Weighted clusters for the spin-1/2 Heisenberg model on a bond-depleted body-centred cubic lattice, J = (1, 0.6, 1)

Spins 1/2 sit on an infinite body-centred cubic lattice with 3/8 of its bonds removed. Its 3D cell has four sites (A, B1, B2, C), and B1(0,0,1) is B1 shifted by (0,0,1) cells. Each cell's ten bonds form three symmetry classes:
class 1, J₁ = 1: A–B1, A–B1(0,0,1), A–B1(−1,−1,0), A–B2, A–B2(0,0,−1), A–B2(1,1,0) (making sheets)
class 2, J₂ = 0.6: A–B1(0,−1,0), A–B2(0,1,0) (making three-site paths)
class 3, J₃ = 1: B1–C, B2–C(−1,0,1) (making three-site paths)
H = Σ J Sᵢ·Sⱼ counts each bond once, with ħ = 1. Bound the ground-state energy per site, e.

Bounds are rounded outwards (lower ones down, upper ones up), and a tiny safety margin can shift even round values. Gaps and percentages come from the printed numbers.

Let c₁, c₂, c₃ be the means of ⟨S·S⟩ over each class. Then e = 1.5 c₁ + 0.3 c₂ + 0.5 c₃. Adding angular momenta shows 3c₁ + c₃ ≥ −3/2 on a four-arm star (B1, A, C, A(0,0,−1), A(1,1,0)) and 3c₁ + c₂ + c₃ ≥ −7/4 on a five-arm star (B1, A, C, A(0,1,0), A(0,0,−1), A(1,1,0)). Multiplying by 0.2 and 0.3 and summing gives e ≥ −0.8250.

Any state bounds e from above. These repeat a unit along the given cell vectors, perhaps with commuting or disjoint gates on top, so that interval arithmetic can evaluate them on the infinite lattice.
optimized unit | repeated by | e ≤
four unentangled spins | (1,0,0) (0,1,0) (0,0,1) | −0.575 + 10⁻⁶
four spins with 10 commuting gates exp(−iθSᶻSᶻ), one a bond, in local axes | (1,0,0) (0,1,0) (0,0,1) | −0.6977
one 16-site cluster | (1,2,1) (1,1,−1) (1,0,1) | −0.6619
one 16-site cluster joined by two 4-site, two 3-site and one 2-site gate | (1,2,2) (1,2,0) (1,0,0) | −0.6940

For Anderson's cluster bound, spread one cell's total couplings, 6 for c₁, 1.2 for c₂ and 2 for c₃, over the matching terms in a cluster, to make an operator W. Averaged over its symmetry copies, ⟨W⟩ = 4e in the ground state, so e ≥ λ/4 for its lowest eigenvalue λ. The weights can be tuned, and other terms added with weights that cancel over equivalent places, since neither changes that average. These are six of 50 clusters tried with tuned weights, each the best trade-off of bound and simplicity in its size range, except V, picked as a weaker contrast:
I, B1 with its five neighbours: B1, A(0,1,0), C, A, A(0,0,−1), A(1,1,0)
II, B1 with its five neighbours and two further sites: B1, A, A(0,1,0), A(0,0,−1), A(1,1,0), C, B2(0,1,−1), B2(1,2,0)
III, C with its two neighbours and eight further sites: C, B1, B2(1,0,−1), A(0,1,0), A(1,−1,−1), A, A(1,0,0), A(0,0,−1), A(1,1,0), A(1,0,−1), A(0,−1,−1)
IV, A with its eight neighbours and four further sites: A, B1(0,−1,0), B2(0,1,0), C(0,−1,0), C(−1,1,1), B1(−1,1,1), B2(1,−1,−1), B1, B2, B1(0,0,1), B2(0,0,−1), B1(−1,−1,0), B2(1,1,0)
V, C with its two neighbours and ten further sites: C, B1, B2(1,0,−1), A(0,1,0), A(1,−1,−1), B2(0,2,0), B1(1,−2,−1), A, A(1,0,0), A(0,0,−1), A(1,1,0), A(1,0,−1), A(0,−1,−1)
VI, a square with ten of its 18 neighbours and two further sites: A, B1, A(0,1,0), B2(0,1,0), C, C(−1,1,1), B1(−1,0,0), B2(0,0,−1), B1(0,1,1), B2(1,1,0), A(−1,0,0), A(0,0,−1), A(1,1,0), A(0,1,1), C(−1,0,0), C(0,1,1)

The table has certified lower bounds on e, with the number of free weights in brackets. The gap is from a row's best bound to the best trial state's energy, relative to that energy's magnitude, 0.6977.
cluster | sites | bonds by class | equal weights | tuned weights | added pair terms | added four-site terms | gap | seconds
I | 6 | 3+1+1 | −0.8129 | none free | none free | none free | 17% | <0.1
II | 8 | 5+3+1 | −0.9146 | −0.8119 (3) | −0.8116 (7) | −0.8116 (44) | 16% | 0.3
III | 11 | 6+2+2 | −0.8061 | none free | −0.7997 (1) | none free | 15% | 0.2
IV | 13 | 6+2+4 | −0.8023 | −0.7991 (1) | none free | none free | 15% | 0.7
V | 13 | 6+4+2 | −0.8626 | −0.8061 (1) | −0.7997 (2) | none free | 15% | 1
VI | 16 | 14+2+6 | −0.8288 | −0.7961 (4) | −0.7838 (11) | not run | 12% | 22
On VI, tuned weights close 25% of the gap from −0.8288 and added pair terms 9.4%.

Number the sites of IV from 1 to 13. Each row's terms share its weight evenly.
for | terms | equal weight | mean in a ground state of that W | tuned weight
c₁ | 1–8, 1–9, 1–10, 1–11, 1–12, 1–13 | 6 | −0.326 | 6
c₂ | 1–2, 1–3 | 1.2 | −0.226 | 1.2
c₃ | 2–4, 3–5 | 1 | −0.399 | 1.1
c₃ | 4–7, 5–6 | 1 | −0.582 | 0.9
Equal weights let c₃ be −0.582 on 4–7 but −0.399 on the equivalent 2–4. Tuning gives these two terms the weights 0.45 and 0.55, and both means become −0.494 in a mixture of the tuned W's lowest states. For total Sᶻ = 3/2, 5/2, 7/2, 9/2, 11/2, W's lowest levels are −3.1972, −3.1972, −3.1972, −2.4897, −1.7718, and no other sector goes below the least of them. With these rounded weights, interval Cholesky factorization proves W ≥ −3.1973, so e ≥ −0.7994. The table's −0.7991 comes from a separate certificate, with the weights tuned to seven decimals.

The best lower bound is the table's entry for VI with added pair terms, whose certificate isn't printed. So −0.7838 ≤ e ≤ −0.6977, which is 0.1227 to 0.2088 below the unentangled state's −0.575. Quantum Monte Carlo on 864 sites at temperature 1/40 gives an uncertified −0.7108 ± 0.0001, 85% of the way from the lower bound to the upper.
uncertified mean | optimum of cluster VI | best trial state | difference × coefficient in e
c₁ | −0.3458 | −0.2871 | 0.0881
c₂ | −0.2422 | −0.2456 | −0.0010
c₃ | −0.3846 | −0.3869 | −0.0012
The last column adds up to 0.0859, which differs from cluster VI's gap of 0.0861 owing to rounding.

Retuning cluster IV, without added terms, at other values of J₂ gives these bounds, beside its uncertified means:
J₂ | e ≥ | c₁ | c₂ | c₃
0 | −0.7501 | −0.33 | 0.02 | −0.50
0.2 | −0.7635 | −0.33 | −0.15 | −0.50
0.4 | −0.7798 | −0.33 | −0.18 | −0.50
0.8 | −0.8211 | −0.32 | −0.23 | −0.49
1 | −0.8456 | −0.32 | −0.26 | −0.48
1.4 | −0.9017 | −0.30 | −0.30 | −0.47
Used as a trial state at another J₂, the original ground state has energy e + (0.5 c₂)(J₂ − 0.6), which can't be below that row's bound. Since e ≤ −0.6977, J₂ = 1.4 gives c₂ ≥ (−0.9017 + 0.6977)/0.4 ≥ −0.510 and J₂ = 0 gives c₂ ≤ (−0.7501 + 0.6977)/(−0.3) ≤ 0.175.